Order of two Bloch levels at Γ in a rectangular lattice with plane group pm

A particle in the infinite continuum has H = −∇² + V, with

V = 0.8 C₁ + C₂ + 0.8 C₃
C₁ = cos x
C₂ = cos y
C₃ = cos x sin y

The coordinates are the phases bᵢ·r of the cell's reciprocal basis, so ∇² = ∂x² + 2∂y², with energies in units of ħ²b₁²/2m. Reciprocal vectors G = (h, j) have integer entries, and |G|² = h² + 2j².

At Bloch vector k = (0, 0), sector A is odd under (x, y) → (−x, y). Sector B is even under (−x, y). Bound their lowest levels, E_A and E_B, and Δ = E_B − E_A.

Bounds are rounded outwards (lower ones down, upper ones up). Percentages and bounds on Δ come from the printed numbers.

Term by term V ≥ −(0.8×1 + 1×1 + 0.8×1) = −2.6, and subdividing the cell proves V ≥ v = −2.09.

Sector A has symmetrized waves of kinetic energy 1, 3, 3, …, of which seven are needed.

function | kinetic energy t | mean square
f₁ = sin x | 1 | 1/2
f₂ = sin x cos y | 3 | 1/4
f₃ = sin 2x | 4 | 1/2
f₄ = sin 2x sin y | 6 | 1/4
f₅ = sin 2x cos y | 6 | 1/4
f₆ = sin x cos 2y | 9 | 1/4
f₇ = sin 2x sin 2y | 12 | 1/4

C₁f₁ = (1/2) f₃
C₂f₁ = f₂
C₃f₁ = (1/2) f₄
Vf₁ = f₂ + 0.4 f₃ + 0.4 f₄
C₁f₂ = (1/2) f₅
C₂f₂ = (1/2) f₁ + (1/2) f₆
C₃f₂ = (1/4) f₇
Vf₂ = 0.5 f₁ + 0.4 f₅ + 0.5 f₆ + 0.2 f₇

So f₁ has energy θ = 1, and squared couplings (after normalization) w₂ = 1²/2 = 0.5, w₃ = 0.4² = 0.16 and w₄ = 0.4²/2 = 0.08. Orthogonal to f₁ and f₂, H ≥ t + v ≥ 3 − 2.09 = 0.91. So E = 0.63 is a lower bound if the Schur complement of H − E on f₁ and f₂ is nonnegative. Each other function lowers that by at most the product of its couplings over t + v − E, which leaves 1/2 × [[a, b], [b, c]], with
a = 0.37 − 0.16/1.28 − 0.08/3.28 ≥ 0.2206
c = 1.185 − 0.08/3.28 − 0.125/6.28 − 0.02/9.28 ≥ 1.1385
b = 0.5
As a > 0 and ac ≥ b², E_A ≥ 0.63. From above, f₁ + u f₂ has energy (1 + u + 1.5 u²)/(1 + 0.5 u²), and u = −0.45 gives E_A ≤ 0.776.

Sector B starts at t = 0, 1, 2, …, of which eight are needed.

function | t | mean square
g₁ = 1 | 0 | 1
g₂ = cos x | 1 | 1/2
g₃ = cos y | 2 | 1/2
g₄ = sin y | 2 | 1/2
g₅ = cos x cos y | 3 | 1/4
g₆ = cos x sin y | 3 | 1/4
g₇ = cos 2x | 4 | 1/2
g₈ = cos 2x sin y | 6 | 1/4

C₁g₁ = g₂
C₂g₁ = g₃
C₃g₁ = g₆
Vg₁ = 0.8 g₂ + g₃ + 0.8 g₆
C₁g₂ = (1/2) g₁ + (1/2) g₇
C₂g₂ = g₅
C₃g₂ = (1/2) g₄ + (1/2) g₈
Vg₂ = 0.4 g₁ + 0.4 g₄ + g₅ + 0.4 g₇ + 0.4 g₈

Here θ = 0, and w₂ = 0.8²/2 = 0.32, w₃ = 1²/2 = 0.5 and w₆ = 0.8²/4 = 0.16. Keeping g₁ and g₂, with E = −0.93 below 2 − 2.09:
a = 0.93 − 0.5/0.84 − 0.16/1.84 ≥ 0.247
c = 0.965 − 0.08/0.84 − 0.25/1.84 − 0.08/2.84 − 0.04/4.84 ≥ 0.697
b = 0.4
As a > 0 and ac ≥ b², E_B ≥ −0.93. From above, g₁ + u g₂ has energy (0.8 u + 0.5 u²)/(1 + 0.5 u²), and u = −0.64 gives E_B ≤ −0.25.

So far −1.706 ≤ Δ ≤ −0.88, which already puts B lower. Now let P project on a sector's n functions of least kinetic energy, listed above or not. Ritz's upper bound ignores the rest. Schur's lower bound keeps the couplings to them, but lowers V to −2.09 among them. Aronszajn's lowers W = V + 2.09 ≥ 0 to WP(PWP)⁻¹PW, and also bounds the second level, which Temple's inequality needs.

sector | n | Ritz (upper) | Schur | Aronszajn | Temple | (upper − best lower)/splitting | time
A | 1 | 1.00 | 0.19 | 0.33 | no bound | 53% | 3 ms
A | 3 | 0.78 | 0.62 | 0.64 | 0.57 | 11% | 4 ms
A | 9 | 0.7051 | 0.7037 | 0.7037 | 0.6994 | 0.11% | 3 ms
A | 20 | 0.7039706 | 0.7039674 | 0.7039675 | 0.7039424 | 0.00025% | 4 ms
B | 1 | 0.00 | −1.42 | −1.23 | no bound | 98% | 4 ms
B | 4 | −0.43 | −0.69 | −0.62 | −0.81 | 15% | 16 ms
B | 9 | −0.5456 | −0.5512 | −0.5509 | −0.5732 | 0.42% | 4 ms
B | 21 | −0.550162 | −0.550173 | −0.550173 | −0.550295 | 0.00088% | 5 ms

Hence −1.2541436 ≤ Δ ≤ −1.2541295, and B is lower. Among all the levels at this k (uncertified), E_A is band 2 and E_B is band 1.

First-order perturbation theory gives Δ = −1. Second order gives 1 − 0.5/2 − 0.16/3 − 0.08/5 ≈ 0.6807 for A, which is provably too low, by about 1.9% of |Δ|. For B it gives 0 − 0.32/1 − 0.5/2 − 0.16/3 ≈ −0.6233, which is provably too low, by about 5.8% of |Δ|.

Against E_B ≈ −0.55017, at n = 9 the Ritz value, −0.54566, is 0.00451 too high and the Schur bound, −0.55119, is 0.00102 too low. The omitted part of the state has mean kinetic energy 8.6 and mean potential −0.6 (uncertified), where the bound assumes −2.09. Giving every omitted function the least of their kinetic energies, 8, makes the Schur bound −0.55175, which multiplies its error by 1.5. Using the floor −2.6 instead makes the Schur bound −0.55163, which multiplies its error by 1.4.